A sum of squares for two coupled anharmonic coordinates

(a) A particle in two dimensions has H = −∇² + V with V = x⁴/2 + 9y⁴ − x²y/2 + y²/4 (ħ²/2m = 1). E₀ is its lowest energy. Enclose E₀ between a sum of squares and a Gaussian.
(b) As in (a), with V = x⁴/2 + 9y⁴ − x²y + y²/4.
(c) As in (a), with V = x⁴/2 + 9y⁴ − 2x²y + y²/4.

Bounds are rounded outwards (lower ones down, upper ones up). Gaps and percentages come from the rounded numbers as printed.

(a) For any real vector field W, H = ΣAᵢ†Aᵢ + U with Aᵢ = ∂ᵢ + Wᵢ and U = V + div W − |W|². So E₀ ≥ min U.

W = (x, y) has div W = 2 and |W|² = x² + y², so
  U = x⁴/2 + 9y⁴ − x²y/2 − x² − 3y²/4 + 2
    = (1/2)(x² − y/2 − 1)² + 9(y² − 5/72)² + (3/8)(y − 2/3)² + 743/576
and E₀ ≥ 743/576 > 1.28.

W = (x/2, 2y) has div W = 5/2 and |W|² = x²/4 + 4y², so
  U = x⁴/2 + 9y⁴ − x²y/2 − x²/4 − 15y²/4 + 5/2
    = (1/2)(x² − y/2 − 1/4)² + 9(y² − 17/72)² + (3/8)(y − 1/6)² + 1127/576
and E₀ ≥ 1127/576 > 1.95.

W = (2x/3, 2y − 1/12) has div W = 8/3 and |W|² = 4x²/9 + 4y² − y/3 + 1/144, so
  U = x⁴/2 + 9y⁴ − x²y/2 − 4x²/9 − 15y²/4 + y/3 + 383/144
    = (1/2)(x² − y/2 − 4/9)² + 9(y² − 49/216)² + (5/24)(y + 4/15)² + 5999/2880
and E₀ ≥ 5999/2880 > 2.08.

Upper bound. Let ψ² be Gaussian with variances (α, β) and mean (0, y₀), so that its kinetic energy is 1/(4α) + 1/(4β). Here ⟨V⟩ = 3α²/2 + 9y₀⁴ + 54y₀²β + 27β² − y₀α/2 + y₀²/4 + β/4. With α = 1/2, β = 1/6 and y₀ = 0, E₀ ≤ (1/2 + 3/2) + (3/8 + 3/4 + 1/24) = 19/6 < 3.17.

So 2.08 ≤ E₀ ≤ 3.17, a gap of 35% of the zero-point energy. Numerically (uncertified) E₀ ≈ 3.088. On the same scale the lower bounds 1.28, 1.95 and 2.08 miss it by 59%, 37% and 33%, and the upper by 2.7%.

(b) W = (x, y) has div W = 2 and |W|² = x² + y², so
  U = x⁴/2 + 9y⁴ − x²y − x² − 3y²/4 + 2
    = (1/2)(x² − 3y²/4 − y/4 − 5/4)² + (279/32)(y² − y/93 − 13/93)² + (3/4)(xy − x/2)² + x²/16 + (89/124)(y − 21/89)² + 359/356
and E₀ ≥ 359/356 > 1.00.

W = (x/2, 2y) has div W = 5/2 and |W|² = x²/4 + 4y², so
  U = x⁴/2 + 9y⁴ − x²y − x²/4 − 15y²/4 + 5/2
    = (1/2)(x² − y − 1/4)² + 9(y² − 19/72)² + (1/2)(y − 1/4)² + 1043/576
and E₀ ≥ 1043/576 > 1.81.

W = (4x/5, 9y/5 − 1/5) has div W = 13/5 and |W|² = 16x²/25 + 81y²/25 − 18y/25 + 1/25, so
  U = x⁴/2 + 9y⁴ − x²y − 16x²/25 − 299y²/100 + 18y/25 + 64/25
    = (1/2)(x² − y − 16/25)² + 9(y² − 133/600)² + (1/2)(y + 2/25)² + 76391/40000
and E₀ ≥ 76391/40000 > 1.90.

W = (3x/4, 2y − x²/4) has div W = 11/4 and |W|² = x⁴/16 − x²y + 9x²/16 + 4y², so
  U = 7x⁴/16 + 9y⁴ − 9x²/16 − 15y²/4 + 11/4
    = (7/16)(x² − 9/14)² + 9(y² − 5/24)² + 61/28
and E₀ ≥ 61/28 > 2.17.

Upper bound. Here ⟨V⟩ = 3α²/2 + 9y₀⁴ + 54y₀²β + 27β² − y₀α + y₀²/4 + β/4. With α = 1/2, β = 1/6 and y₀ = 0, E₀ ≤ (1/2 + 3/2) + (3/8 + 3/4 + 1/24) = 19/6 < 3.17.

So 2.17 ≤ E₀ ≤ 3.17, a gap of 32% of the zero-point energy (3.08). Numerically (uncertified) E₀ ≈ 3.079. On the same scale the lower bounds 1.00, 1.81, 1.90 and 2.17 miss it by 68%, 41%, 38% and 30%, and the upper by 3.0%.

(c) W = (x/2, y/2) has div W = 1 and |W|² = x²/4 + y²/4, so
  U = x⁴/2 + 9y⁴ − 2x²y − x²/4 + 1
    = (1/2)(x² − 2y² − 3/4)² + 7(y² − 5/28)² + 2(xy − x/2)² + y² + 111/224
and E₀ ≥ 111/224 > 0.49.

W = (x/2, 3y/2) has div W = 2 and |W|² = x²/4 + 9y²/4, so
  U = x⁴/2 + 9y⁴ − 2x²y − x²/4 − 2y² + 2
    = (1/2)(x² − 4y²/3 − 2y/3 − 7/12)² + (73/9)(y² − 4y/73 − 31/146)² + (4/3)(xy − x/2)² + (92/219)(y − 11/16)² + 81/64
and E₀ ≥ 81/64 > 1.26.

W = (x/3, 2y − 1/6) has div W = 7/3 and |W|² = x²/9 + 4y² − 2y/3 + 1/36, so
  U = x⁴/2 + 9y⁴ − 2x²y − x²/9 − 15y²/4 + 2y/3 + 83/36
    = (1/2)(x² − y² − y − 13/36)² + (17/2)(y² − y/17 − 46/153)² + (xy − x/2)² + (8/17)(y + 1/192)² + 2261/1536
and E₀ ≥ 2261/1536 > 1.47.

W = (x/2, 2y − x²/2) has div W = 5/2 and |W|² = x⁴/4 − 2x²y + x²/4 + 4y², so
  U = x⁴/4 + 9y⁴ − x²/4 − 15y²/4 + 5/2
    = (1/4)(x² − 1/2)² + 9(y² − 5/24)² + 131/64
and E₀ ≥ 131/64 > 2.04.

Upper bound. Here ⟨V⟩ = 3α²/2 + 9y₀⁴ + 54y₀²β + 27β² − 2y₀α + y₀²/4 + β/4. With α = 1/2, β = 1/6 and y₀ = 0, E₀ ≤ (1/2 + 3/2) + (3/8 + 3/4 + 1/24) = 19/6 < 3.17.

So 2.04 ≤ E₀ ≤ 3.17, a gap of 36% of the zero-point energy (3.13). Numerically (uncertified) E₀ ≈ 3.040. On the same scale the lower bounds 0.49, 1.26, 1.47 and 2.04 miss it by 81%, 57%, 50% and 32%, and the upper by 4.2%.